Bosons with three-body repulsion on the ladder with unequal legs at filling 1

Each site of the infinite ladder with unequal legs (one leg of A sites and one of B sites) holds any number of bosons, n = b†b. An A site (1/2 of all) has 2 AA bonds and 1 rung bond, and a B site has 2 BB bonds and 1 rung bond.
H = −Σ_AA K_ij − 3 Σ_BB K_ij − Σ_rung K_ij + Σ u_i, with K_ij = b_i†b_j + h.c. and u = (20/3)n(n − 1)(n − 2), to which B sites add 20n.
Bound e, the lowest energy per site at mean density ⟨n⟩ = 1.

Bounds and percentage ranges are rounded outwards (lower ends down, upper ends up), and the tail's coefficients down. Gaps and other percentages come from the printed numbers.

Anderson's bound writes H as a sum of overlapping cluster Hamiltonians h, each at least its lowest level. A chemical potential handles the density: replacing u by v = u − 13n shifts e by −13. Each h conserves N = Σ n, so small N can be diagonalized (levels at or near the minimum are rounded down, to certified floors). For the tail of large N, h is bounded by a sum of one-site floors, since ±K_ij ≤ n_i + n_j.
An AA bond has h = −K₁₂ + (1/3)(v₁ + v₂). On |1, 1⟩, |2, 0⟩ (symmetrized) it is [−26/3, −2; −2, −26/3]. For N = 0…4 the lowest levels are 0, −5.333, −10.667, −15.193, −18.1838. For whole n the floor is (20/9)n³ − (20/3)n² − (8/9)n ≥ 8n − 80/3 on each end, so h ≥ 8N − 160/3, which is at least −13.3334 from N = 5 on.
A BB bond has h = −3K₁₂ + (3/7)(v₁ + v₂). On |1, 1⟩, |2, 0⟩ (symmetrized) it is [6, −6; −6, 6]. For N = 0…2 the lowest levels are 0, −0.0001, −0.0001. For whole n the floor is (20/7)n³ − (60/7)n² + (40/7)n ≥ 0 on each end, so h ≥ 0 for all N.
A rung bond, from A to B, has h = −K₁₂ + (1/3)v₁ + (1/7)v₂. On |0, 2⟩, |1, 1⟩, |2, 0⟩ it is [2, −√2, 0; −√2, −10/3, −√2; 0, −√2, −26/3]. For N = 0…4 the lowest levels are 0, −4.515, −9.0294, −8.651, −7.825. For whole n the floor is (20/9)n³ − (20/3)n² − (8/9)n ≥ 8n − 80/3 on A and (20/21)n³ − (20/7)n² + (40/21)n ≥ 8n − 128/7 on B, so h ≥ 8N − 944/21, which is at least −4.9524 from N = 5 on.
So e ≥ 13 + 1/2 × (−18.1838) + 1/2 × (−0.0001) + 1/2 × (−9.0294) ≥ −0.607.

For the star of bonds around an A site, let h be 0.74u − 9.5n at the centre, plus the mean of 0.24u − 0.25n − K over its 2 AA neighbours, plus 0.11u + 1.18n − 0.88K for its rung neighbour. For N = 0…8 the lowest levels are 0, −9.612, −19.225, −19.533, −19.813, −20.0043, −20.003, −16.96, −13.794. For whole n the floor is (74/15)n³ − 14.8n² − (227/150)n ≥ 4n − 30.76 on the centre, 0.8n³ − 2.4n² + 0.975n ≥ 4n − 9.25 on each of 2 tips and (11/15)n³ − 2.2n² + (119/30)n ≥ 4n − 3 on one tip, so h ≥ 4N − 52.26, which is at least −16.26 from N = 9 on.
For the star of bonds around a B site, let h be 0.48u − 5.73n at the centre, plus the mean of 0.41u − 5.67n − 3K over its 2 BB neighbours, plus 0.02u − 0.47n − 0.12K for its rung neighbour. For N = 0…5 the lowest levels are 0, −0.478, −0.9564, −0.922, −0.87, −0.597, and none is below −0.105 from there to N = 8. For whole n the floor is 3.2n³ − 9.6n² + 7.15n ≥ 1.2n − 0.9 on the centre, (41/30)n³ − 4.1n² + 2.4983n ≥ 1.2n − 2.8701 on each of 2 tips and (2/15)n³ − 0.4n² − (97/300)n ≥ 1.2n − 4.57 on one tip, so h ≥ 1.2N − 11.2102, which is at least −0.4102 from N = 9 on.
The stars add up to H with u replaced by u − 10.22n, so e ≥ 10.22 + 1/2 × (−20.0043) + 1/2 × (−0.9564) ≥ −0.261.

Trial states bound e from above. The best Gutzwiller product of one-site states that was found has n = 2 on A, and n = 0 on B. On-site energy 0 and hopping 0 give, allowing 0.001 for rounding errors, e ≤ 0.001. Products of clusters of 2 sites, holding 1/2 of the AA bonds and 1/2 of the BB bonds, give −0.074. Matrix-product states of bond dimension 2, 4, 8 and 12 give −0.128, −0.209, −0.210 and −0.210.

In the table, a cluster's bonds first have equal weights within a class, each with its share of its ends. Then each u, n and bond gets its own weight. The chemical potential is optimized for every entry. Sectors up to the listed N are certified one by one, on symmetric states, which hold the lowest level by Perron–Frobenius. A double star is a bond and every bond that touches it. 'With all neighbours' adds every adjacent site, and all bonds among them. Gaps from the reweighted bounds to −0.210 are relative to T = 0.447, the size of the hopping energy in the matrix-product state.
clusters | sites | N ≤ | states in the largest sector | e ≥ (equal) | e ≥ (reweighted) | gap | seconds
bonds | 2, 2, 2 | 24 | 25 | −0.607 | −0.385 | 39% | 0.4
stars | 4, 4 | 10 | 161 | −0.332 | −0.259 | 11% | 0.8
4-rings | 4 | 10 | 146 | −0.363 | −0.363 | 34% | 0.2
double stars | 6, 6, 6 | 15 | 7752 | −0.303 | −0.237 | 6.0% | 16
two 4-rings on one bond | 6 | 15 | 7872 | −0.276 | −0.249 | 8.7% | 4
bonds with all neighbours | 6, 6, 6 | 15 | 7872 | −0.282 | −0.231 | 4.7% | 22

Once averaged over the lattice's symmetries, a state has the same ⟨n⟩, ⟨u⟩ and ⟨K⟩ throughout each class, and reweighting exploits that. The optimum of the equally weighted bonds with all neighbours has these uncertified averages (leaving out two clusters whose bonds' best weights are nearly 0, where any missing share lies):
part | averages | its best share of the class's u or K
α: 2 A sites of degree 3 | ⟨n⟩ = 1.99, ⟨u⟩ = 0.45 | 0.90
β: 2 A sites of degree 1 | ⟨n⟩ = 2.00, ⟨u⟩ = 0.50 | 0.09
γ: 2 B sites of degree 2 | ⟨n⟩ = 0.01, ⟨u⟩ = 0.23 | 0.26
1 AA bond α–α | ⟨K⟩ = 0.67 | 0.49
2 AA bonds α–β | ⟨K⟩ = 0.96 | 0.50
2 rung bonds α–γ | ⟨K⟩ = 0.26 | 1.00
1 BB bond γ–γ | ⟨K⟩ = 0.02 | 1.00
After reweighting, ⟨u⟩ = 0.30 on A sites, ⟨u⟩ = 0.28 on B sites, ⟨K⟩ = 0.70 on AA bonds, ⟨K⟩ = 0.27 on rung bonds and ⟨K⟩ = 0.02 on BB bonds. Leaving the weights of n, of u or of the bonds unoptimized gives −0.255, −0.265 or −0.267. With all weights free, also making equivalent sites agree on every P(n) up to n = 4 adds nothing visible. Thus −0.231 ≤ e ≤ −0.210, and the Gutzwiller bound is too high by 47% to 52% of T.

With the hopping scaled by s, using reweighted two 4-rings on one bond:
s | e ≥ | Gutzwiller e ≤ | its largest |⟨b⟩|
1/4 | −0.014 | 0.001 | 0
1/2 | −0.055 | 0.001 | 0
3/4 | −0.132 | 0.001 | 0
5/4 | −0.419 | 0.001 | <0.01
3/2 | −0.663 | −0.099 | 0.65
2 | −1.521 | −0.962 | 0.94
As e is concave in s, the true hopping energy at s = 1 is at least (−0.419 + 0.21)/0.25 = −0.836 and at most (−0.21 + 0.132)/0.25 = −0.312.